Ground-state bootstrap of a double well coupled to three harmonic modes

On the whole of ℝ⁴, with ħ = 1, H = ½(p_x² + p_y² + p_z² + p_w²) + V and
  V = 0.5(x² − 2)² + 2(y − x²/4)² + 0.25(z − x²)² + 0.25(w − x²/2)².
Bound the ground energy E₀ on both sides.

Bounds, including derived ones, are rounded outwards (lower ones down, upper ones up). Widths, growth factors and percentages come from the printed numbers, and keep two significant digits.

Expanded, V = 0.9375x⁴ − x²y − 0.5x²z − 0.25x²w − 2x² + 2y² + 0.25z² + 0.25w² + 2. The ground state is invariant under x → −x. The partial derivatives of V are
  V_x = 3.75x³ − 2xy − xz − 0.5xw − 4x
  V_y = −x² + 4y
  V_z = −0.5x² + 0.5z
  V_w = −0.25x² + 0.5w
Stationarity, ⟨[H, O]⟩ = 0, gives
  O = xp_x: ⟨p_x²⟩ = 3.75⟨x⁴⟩ − 2⟨x²y⟩ − ⟨x²z⟩ − 0.5⟨x²w⟩ − 4⟨x²⟩
  O = yp_y: ⟨p_y²⟩ = −⟨x²y⟩ + 4⟨y²⟩
  O = zp_z: ⟨p_z²⟩ = −0.5⟨x²z⟩ + 0.5⟨z²⟩
  O = wp_w: ⟨p_w²⟩ = −0.25⟨x²w⟩ + 0.5⟨w²⟩
  O = p_y: −⟨x²⟩ + 4⟨y⟩ = 0
  O = p_z: −0.5⟨x²⟩ + 0.5⟨z⟩ = 0
So E₀ = ⟨ε⟩, with ε = 2.8125x⁴ − 2.5x²y − 1.25x²z − 0.625x²w − 4x² + 4y² + 0.5z² + 0.5w² + 2.

Every state has ⟨O†O⟩ ≥ 0, and the ground state also has ⟨O†[H, O]⟩ ≥ 0, as O cannot lower its energy. For O = ∂_x + W, with a polynomial W, these are ⟨P⟩ ≥ 0 and ⟨N⟩ ≥ 0, where
  P = xV_x + W² − W_x, N = ½V_xx − 2WV_x + 0.5|∇W|², and likewise in the other variables.

From below:
  O = ∂_x + 0.2x: P₁ = 3.75x⁴ − 2x²y − x²z − 0.5x²w − 3.96x² − 0.2
  O = ∂_y + 2y − 0.5x²: P₂ = 0.25x⁴ − 3x²y + 8y² − 2
  O = ∂_z + 0.7z − 0.7x²: P₃ = 0.49x⁴ − 1.48x²z + 0.99z² − 0.7
  O = ∂_w + 0.7w − 0.4x²: P₄ = 0.16x⁴ − 0.81x²w + 0.99w² − 0.7
  ε − 0.5P₁ − 0.5P₂ − 0.5P₃ − 0.5P₄ = 0.4875x⁴ − 0.01x²z + 0.03x²w − 2.02x² + 0.005z² + 0.005w² + 3.8
This equals 1.4 + vᵀGv, where the positive pivots of G's Gaussian elimination show that it is a sum of squares:
  v = (w, z, x², 1), G = [0.005, 0, 0.015, 0; 0, 0.005, −0.005, 0; 0.015, −0.005, 0.4875, −1.01; 0, 0, −1.01, 2.4], pivots ≈ 0.0050, 0.0050, 0.44, 0.068
Hence E₀ ≥ 1.4.

Give weight 1 to x and weight 2 to y, z, w and each momentum. Both conditions, for all O up to a total weight, and stationarity, for products of two such O, form a semidefinite program in the moments. Its least and greatest ⟨H⟩ bound E₀, and its duals are checked exactly. The width between the bounds is relative to the zero-point energy, E₀ − min V ≈ 3.16.

constraints | free moments | lower | upper | width | seconds
⟨V⟩ with position moments only | 14 | 0 | none | — | 0.02
weight 2, without ⟨O†[H, O]⟩ ≥ 0 | 8 | 1.76 | none | — | 0.02
weight 2 (10 operators) | 8 | 1.76 | 3.63 | 0.59 | 0.04
weight 3 (18 operators) | 24 | 3.03 | 3.51 | 0.15 | 0.1
weight 4 (54 operators) | 62 | 3.15667 | 3.188 | 0.0099 | 1
weight 5 (90 operators) | 172 | 3.157056 | 3.15750 | 1.4×10⁻⁴ | 12

Trial states give E₀ ≤ 3.27 (Hartree product) and E₀ ≤ 3.157134 (26 oscillator states a variable). The bootstrap's upper bound passes the first at weight 4.

With constraints left out at weight 4, each bound's distance from the opposite end of the best interval, [3.157056, 3.157134], grows by the factor in brackets:

restriction | lower | upper
momenta appear in no product | 2.91 (×530) | 3.58 (×14)
no product of two momenta | 3.130 (×58) | 3.27 (×3.6)
no O of weight 4 acts on y | 3.1538 (×7.2) | 3.247 (×2.9)
no O of weight 4 acts on z | 3.1541 (×6.5) | 3.226 (×2.2)
no O of weight 4 acts on w | 3.1545 (×5.7) | 3.212 (×1.8)

The same constraints bound other means. The further columns are uncertified.

mean of | certified at weight 4 | a loose optimum at weight 2, without ⟨O†[H, O]⟩ ≥ 0 | Hartree product state
y | [0.285, 0.298] | 0.51 | 0.26
z | [1.140, 1.192] | 2.03 | 1.04
w | [0.570, 0.596] | 1.02 | 0.52
x² | [1.140, 1.192] | 2.03 | 1.04
y² | [0.3530, 0.3615] | 0.51 | 0.32
z² | [2.18, 2.32] | 4.83 | 1.79
w² | [1.075, 1.110] | 1.74 | 0.98
x²y² | [0.476, 0.509] | not fixed | 0.33
zw | [0.736, 0.804] | 2.06 | 0.54

The covariance of x² and y² is in [0.045, 0.107], so they are correlated. A Gaussian with variances 0.17, 0.25, 0.71 and 0.71, centred at (1.1, 0.34, 1.4, 0.69), gives E₀ ≤ 3.461, above the best upper bound by 9.6% of the zero-point energy. The harmonic approximation min V + ½Σω, with min V ≈ 0 and ω ≈ 0.55, 0.71, 1.83, 3.98, gives 3.535, which is provably too high.